An exciton moving across a magnetic field

An electron and a hole with mass ratio m_h/m_e = 7 have pseudomomentum K = 0.5 across a field B = 0.5, which puts their guiding centres K/B = 1 apart. In units with reduced mass and Coulomb coupling 1, their relative motion has H = ½(p + A)² + (7/512)(x − 1)² + (7/512)y² − 1/r, with A = (−0.1875y, 0.1875x, 0). Enclose E, the lowest level with even parity under z → −z, in the 3D continuum.

Bounds, including intermediate ones, are rounded outwards (lower ones down, upper ones up). Gaps and percentages come from the printed numbers.

Expanded, H = H₀ − 1/r with H₀ = ½p² + 0.03125ρ² − (7/256)x + 0.1875L_z + 7/512, where ρ² = x² + y². Its normal modes have Ω⁴ − (25/128)Ω² + 7.477e-4 = 0, or Ω = 0.0625 and 0.4375, and motion along z is free. So its spectrum in the sector starts at E₀ = 0.25.

By the diamagnetic inequality, 0.485(p + A)² − 1/r ≥ −0.5/0.97. The rest of H is at least 0.0291, so E ≥ −0.4864. Giving 0.2p² to the attraction puts its level n = 1 at −0.5/0.4. Then H₀ − 0.2p² has Ω⁴ − (93/640)Ω² + 5.4932e-6 = 0, or Ω = 0.0061492 and 0.38115; and a classical minimum of −21/256, so it's at least 0.1116. Together, E ≥ −1.1384. From above, the trial function e^(−λr) with nℓ, m = 1s, 0 has ⟨H⟩ = 0.5λ² − λ + 7/512 + 0.0625/λ², and λ = 1.1 gives E ≤ −0.4296.

To prove E ≥ ε, show that H − ε has no negative eigenvalue. For a share t of the kinetic energy, write H − ε = [t(p² + λ²)/2 − 1/r] + W. The bracket is diagonal in the Sturmians, which are Coulomb functions with the common exponent λ and ⟨1/r⟩ = 1. Its entries are tλn − 1, with n = radial nodes + ℓ + 1, so only the first few are negative. If W ≥ 0, then W ≥ WP(PWP)⁻¹PW for any projector P (Aronszajn), and with P on a few Sturmians that leaves a finite matrix. For one function φ, with w = ⟨s, Wφ⟩ on each Sturmian s, the determinant changes sign, so that one negative eigenvalue is lifted, if ⟨φ, Wφ⟩ + Σw²/(tλn − 1) < 0. Sturmians left out of a table have w = 0.

Take t = 0.428, λ = 1.2 and ε = −0.515. Then H₀ − 0.214p² has Ω⁴ − 0.141813Ω² + 3.52539e-7 = 0, or Ω = 0.0015767 and 0.37658; and a classical minimum of −0.34647, so it's at least −0.15740. That is at least ε + tλ²/2 = −0.20684, so W ≥ 0. For the single Sturmian φ with nℓ, m = 1s, 0, which L_z annihilates,
  Wφ = [0.6864/r − 0.191328125 + 0.03125ρ² − (7/256)x]φ.
The table has each operator's element between s and φ at λ = 1. By scaling, w is their sum with the weights −0.191328125/1.2 ≈ −0.15944, 0.03125/1.2³ ≈ 0.018084 and −0.02734375/1.2² ≈ −0.018989, plus 0.6864 for s = φ.
s (nℓ, m) | overlap | ρ² | x | w | tλn − 1 | w²/(tλn − 1)
1s, 0 | 1 | 2 | 0 | 0.5631 | −0.4864 | −0.6519
2s, 0 | −√2/2 | −3√2 | 0 | 0.03602 | 0.0272 | 0.04770
2p, 1 | 0 | 0 | −1 | 0.01899 | 0.0272 | 0.01326
2p, −1 | 0 | 0 | 1 | −0.01899 | 0.0272 | 0.01326
3s, 0 | 0 | 2√3 | 0 | 0.06264 | 0.5408 | 0.007255
3p, 1 | 0 | 0 | 1/2 | −0.009495 | 0.5408 | 1.7e-4
3p, −1 | 0 | 0 | −1/2 | 0.009495 | 0.5408 | 1.7e-4
3d, 0 | 0 | −√6 | 0 | −0.04430 | 0.5408 | 0.0036
4s, 0 | 0 | −1 | 0 | −0.01808 | 1.0544 | 3.1e-4
4d, 0 | 0 | 1 | 0 | 0.01808 | 1.0544 | 3.1e-4
The last column and ⟨φ, Wφ⟩ = 0.5631 add up to −0.0028 < 0. That lifts the bracket's only negative entry, so E ≥ −0.515.

A mixture φ = Σ c·s does better, at t = 0.41, λ = 1.5 and ε = −0.443. Then H₀ − 0.205p² has Ω⁴ − 0.1440625Ω² + 2.954102e-6 = 0, or Ω = 0.00452864 and 0.379529; and a classical minimum of −0.114657, so it's at least 0.077371. That covers ε + tλ²/2 = 0.01825. With ⟨X⟩ for ⟨s, Xφ⟩ at λ = 1.5,
  w = ⟨s, Wφ⟩ = 0.885·n·c − 0.668328125⟨1⟩ + 0.03125⟨ρ²⟩ − 0.02734375⟨x⟩, as L_z annihilates φ.
s (nℓ, m) | c | ⟨1⟩ | ⟨ρ²⟩ | ⟨x⟩ | w | tλn − 1 | w²/(tλn − 1)
1s, 0 | 5 | 3.8047 | 4.2200 | 0 | 2.0141 | −0.385 | −10.537
2s, 0 | −1 | −3.69036 | −10.4335 | 0 | 0.37032 | 0.23 | 0.59625
2p, 1 | 0 | 0 | 0 | −3.1650 | 0.086543 | 0.23 | 0.0326
2p, −1 | 0 | 0 | 0 | 3.1650 | −0.086543 | 0.23 | 0.0326
3s, 0 | 0 | 0.816497 | 10.9382 | 0 | −0.20387 | 0.845 | 0.0492
3p, 1 | 0 | 0 | 0 | 2.3682 | −0.064755 | 0.845 | 0.00496
3p, −1 | 0 | 0 | 0 | −2.3682 | 0.064755 | 0.845 | 0.00496
3d, 0 | 0 | 0 | −6.1949 | 0 | −0.19359 | 0.845 | 0.0444
4s, 0 | 0 | 0 | −5.2527 | 0 | −0.16415 | 1.46 | 0.0185
4p, 1 | 0 | 0 | 0 | −0.49690 | 0.013587 | 1.46 | 1.26e-4
4p, −1 | 0 | 0 | 0 | 0.49690 | −0.013587 | 1.46 | 1.26e-4
4d, 0 | 0 | 0 | 3.9956 | 0 | 0.12486 | 1.46 | 0.0107
5s, 0 | 0 | 0 | 0.93697 | 0 | 0.029280 | 2.075 | 4.13e-4
5d, 0 | 0 | 0 | −0.78393 | 0 | −0.024498 | 2.075 | 2.89e-4
Here Σ cw = 9.700 and the last column sums to −9.742. Their total is negative, so E ≥ −0.443.

Now P takes all Sturmians with n ≤ N. The upper bound is Rayleigh–Ritz's in the same shells, with its own λ, and both are checked in interval arithmetic.
N | functions | λ | t | lower | upper | gap/binding | seconds, given λ
1 | 1 | 1.2 | 0.428 | −0.514 | −0.4296 | 0.12 | 0.06
2 | 4 | 1.4 | 0.42 | −0.4381 | −0.4326 | 0.0080 | 0.04
3 | 10 | 1.2 | 0.42 | −0.43518 | −0.43427 | 0.0013 | 0.04
5 | 35 | 1.2 | 0.42 | −0.434539 | −0.4345135 | 3.7e-5 | 0.02
7 | 84 | 1.5 | 0.41 | −0.43451968 | −0.43451862 | 1.5e-6 | 0.09
10 | 220 | 2 | 0.31 | −0.4345189387 | −0.4345189324 | 9.2e-9 | 0.3
The binding energy obeys 0.6845189324 ≤ E₀ − E ≤ 0.6845189387, and relative gaps use its lower end. The earlier lower bounds fall short of the best upper one by 7.6% (diamagnetic inequality), 103% (shared kinetic energy), 12% (one-function projection) and 1.2% (mixture).

Perturbation theory from −1/2 adds 39/512 at first order, and −0.013997 (ℓ = 0), −0.0016823 (ℓ = 1) and −5/1536 (ℓ = 2) at second order. Its total, −0.44276, is below the best lower bound by 1.2% of the binding energy.

Keeping only the lowest angular momenta, at N = 5 and the same λ, with t searched afresh:
max ℓ | its weight in ψ at N = 10 (uncertified) | lower | upper
0 | 0.9965 | −0.468 | −0.4322
1 | 0.0019 | −0.4383 | −0.4333
2 | 0.0015 | −0.434596 | −0.434487
3 | 1.6e-5 | −0.434565 | −0.434501

The best Ritz function's moments (uncertified), with the first trial's in brackets, are ⟨1/r⟩ ≈ 1.08 (1.10), ⟨x²⟩ ≈ 0.757 (0.826), ⟨y²⟩ ≈ 0.748 (0.826), ⟨z²⟩ ≈ 0.878 (0.826), ⟨x⟩ ≈ 0.0720 (0) and ⟨L_z⟩ ≈ −0.00111 (0).

Other levels, bounded the same way:
sector | level | lower | upper | level − E ≥ | ≤
odd in z | 1 | 0.03247 | 0.03250 | 0.46698 | 0.46702

The sector's lowest level of H + gx is concave in g, and its slope is the mean ⟨x⟩. So the chords between lower bounds at ±g and E ≤ −0.4345189324 enclose that mean.
g | lower at g | lower at −g | mean ≥ | ≤
0.008 | −0.4340283043 | −0.4351807278 | 0.061 | 0.083
0.0008 | −0.4344622117 | −0.4345773765 | 0.0709 | 0.0731
0.00008 | −0.4345131890 | −0.4345247054 | 0.07179 | 0.07217
The exciton's velocity is dE/dK = 7/128·(1 − ⟨x⟩), so 0.050740 ≤ dE/dK ≤ 0.050762, against 7/128 without the field.